Sharing the kinetic energy among the terms of the potential −4/r + 0.25r³ + r⁴

In the continuum in three dimensions, H = −∇² + V(r) (ħ = 1, mass ½), with V(r) = −4/r + 0.25r³ + r⁴. Bound the lowest level E for ℓ = 1, ℓ = 3 and ℓ = 5 by splitting H into three one-term problems. Errors, in brackets, are relative to the kinetic energy.

Bounds are rounded outwards (lower ones down, upper ones up), and the scaled levels ε are rounded down. Errors come from the printed numbers.

Give each term a share x of T = −∇². The lowest level of a sum is at least the sum of the lowest levels, which by scaling are 16ε/x for −4/r, 0.25^(2/5) x^(3/5) ε for 0.25r³ and x^(2/3) ε for r⁴. Each ε is the level for coefficients of unit size. It depends on λ, where the centrifugal term is (λ² − ¼)/r². For −1/r, ε = −1/(1 + 2λ)². Validated node counts bound ε from below in the other cases. The best shares make ⟨T⟩ equal in the pieces' own ground states. Next, λ²/r² can have its own shares y, so that a piece's kinetic part is proportional to x(−d²/dr² − 1/(4r²)) + yλ²/r², and its own λ is λ√(y/x). The best y make the pieces agree on ⟨1/r²⟩ too. Moments are uncertified, as is a piece's slack, which is its energy in the true state minus its lowest level. Errors are measured from the middle of the true level's interval.

For ℓ = 1, λ = 1.5, and the true level has 3.1361 < E < 3.1362, ⟨T⟩ ≈ 5.95 and ⟨1/r²⟩ ≈ 1.65. With ε = −0.0625, 6.19185 and 7.10844, equal shares give −3.000 + 1.840 + 3.417, or E ≥ 2.25 (15%), and ⟨T⟩ ≈ 9.00, 3.31 and 6.83. Shares 0.411, 0.0778 and 0.5112 give −2.43309 + 0.76839 + 4.54466, or E ≥ 2.87 (4.5%), with ⟨T⟩ ≈ 5.92, 5.93 and 5.93, and ⟨1/r²⟩ ≈ 1.97, 1.52 and 1.47. With both kinds of share:
term | x | y | own λ | ε | level | ⟨1/r²⟩ | share of slack
−4/r | 0.17 | 0.5306 | 2.6500 | −0.0251949 | −2.3713 | 1.67 | 78%
0.25r³ | 0.1 | 0.0644 | 1.2037 | 5.35423 | 0.7725 | 1.67 | 1%
r⁴ | 0.73 | 0.405 | 1.1173 | 5.78613 | 4.6911 | 1.67 | 21%
This sums to E ≥ 3.092 (0.74%), so y removes 83% of the error. The radial function r exp(−½(r/b)²) has ⟨H⟩ ≈ 2.5/b² − 3.00901/b + 1.12838b³ + 8.75b⁴. At b = 0.65 that is 5.9172 − 4.6292 + 0.3099 + 1.5619, so E ≤ 3.160 (0.40%). The radial function r exp(−½(r/b)^1.9) has ⟨H⟩ ≈ 2.237/b² − 2.86605/b + 1.34275b³ + 11.1135b⁴. At b = 0.613 that is 5.9531 − 4.6754 + 0.3093 + 1.5693, so E ≤ 3.157 (0.35%).

For ℓ = 3, λ = 3.5, and the true level has 12.55447 < E < 12.55448, ⟨T⟩ ≈ 10.9 and ⟨1/r²⟩ ≈ 0.678. With ε = −0.015625, 12.2734 and 14.9234, equal shares give −0.75 + 3.65 + 7.17, or E ≥ 10.0 (23%), and ⟨T⟩ ≈ 2.25, 6.56 and 14.3. Shares 0.151, 0.0933 and 0.7557 give −1.656 + 1.699 + 12.381, or E ≥ 12.42 (1.2%), with ⟨T⟩ ≈ 11.0, 10.9 and 10.9, and ⟨1/r²⟩ ≈ 0.783, 0.678 and 0.664. With both kinds of share:
term | x | y | own λ | ε | level | ⟨1/r²⟩
−4/r | 0.038 | 0.18 | 7.6175 | −0.00379399 | −1.59747 | 0.680
0.25r³ | 0.095 | 0.093 | 3.4630 | 12.1551 | 1.70047 | 0.679
r⁴ | 0.867 | 0.727 | 3.2050 | 13.6866 | 12.44443 | 0.679
This sums to E ≥ 12.5474 (0.065%), so y removes 95% of the error. The radial function r³ exp(−½(r/b)^2.2) has ⟨H⟩ ≈ 5.6917/b² − 2.30161/b + 1.80648b³ + 15.27212b⁴. At b = 0.722 that is 10.91862 − 3.18783 + 0.67990 + 4.15000, so E ≤ 12.5607 (0.057%).

For ℓ = 5, λ = 5.5, and the true level has 22.39858 < E < 22.39859, ⟨T⟩ ≈ 17.0 and ⟨1/r²⟩ ≈ 0.464. With ε = −1/144, 18.9161 and 23.9406, equal shares give −0.333 + 5.620 + 11.509, or E ≥ 16.7 (34%), and ⟨T⟩ ≈ 1.00, 10.1 and 23.0. Shares 0.0809, 0.0911 and 0.828 give −1.3734 + 2.5806 + 21.1100, or E ≥ 22.317 (0.48%), with ⟨T⟩ ≈ 17.0, 17.0 and 17.0, and ⟨1/r²⟩ ≈ 0.514, 0.468 and 0.461. With both kinds of share:
term | x | y | own λ | ε | level | ⟨1/r²⟩
−4/r | 0.017 | 0.0916 | 12.767 | −0.00142037 | −1.33682 | 0.464
0.25r³ | 0.086 | 0.0923 | 5.6979 | 19.5978 | 2.58275 | 0.465
r⁴ | 0.897 | 0.8161 | 5.2461 | 22.7395 | 21.14994 | 0.465
This sums to E ≥ 22.3958 (0.016%), so y removes 97% of the error. The radial function r⁵ exp(−½(r/b)^2.3) has ⟨H⟩ ≈ 9.488227/b² − 1.9970034/b + 2.475423b³ + 22.608853b⁴. At b = 0.747 that is 17.003717 − 2.673365 + 1.031837 + 7.039810, so E ≤ 22.4020 (0.020%).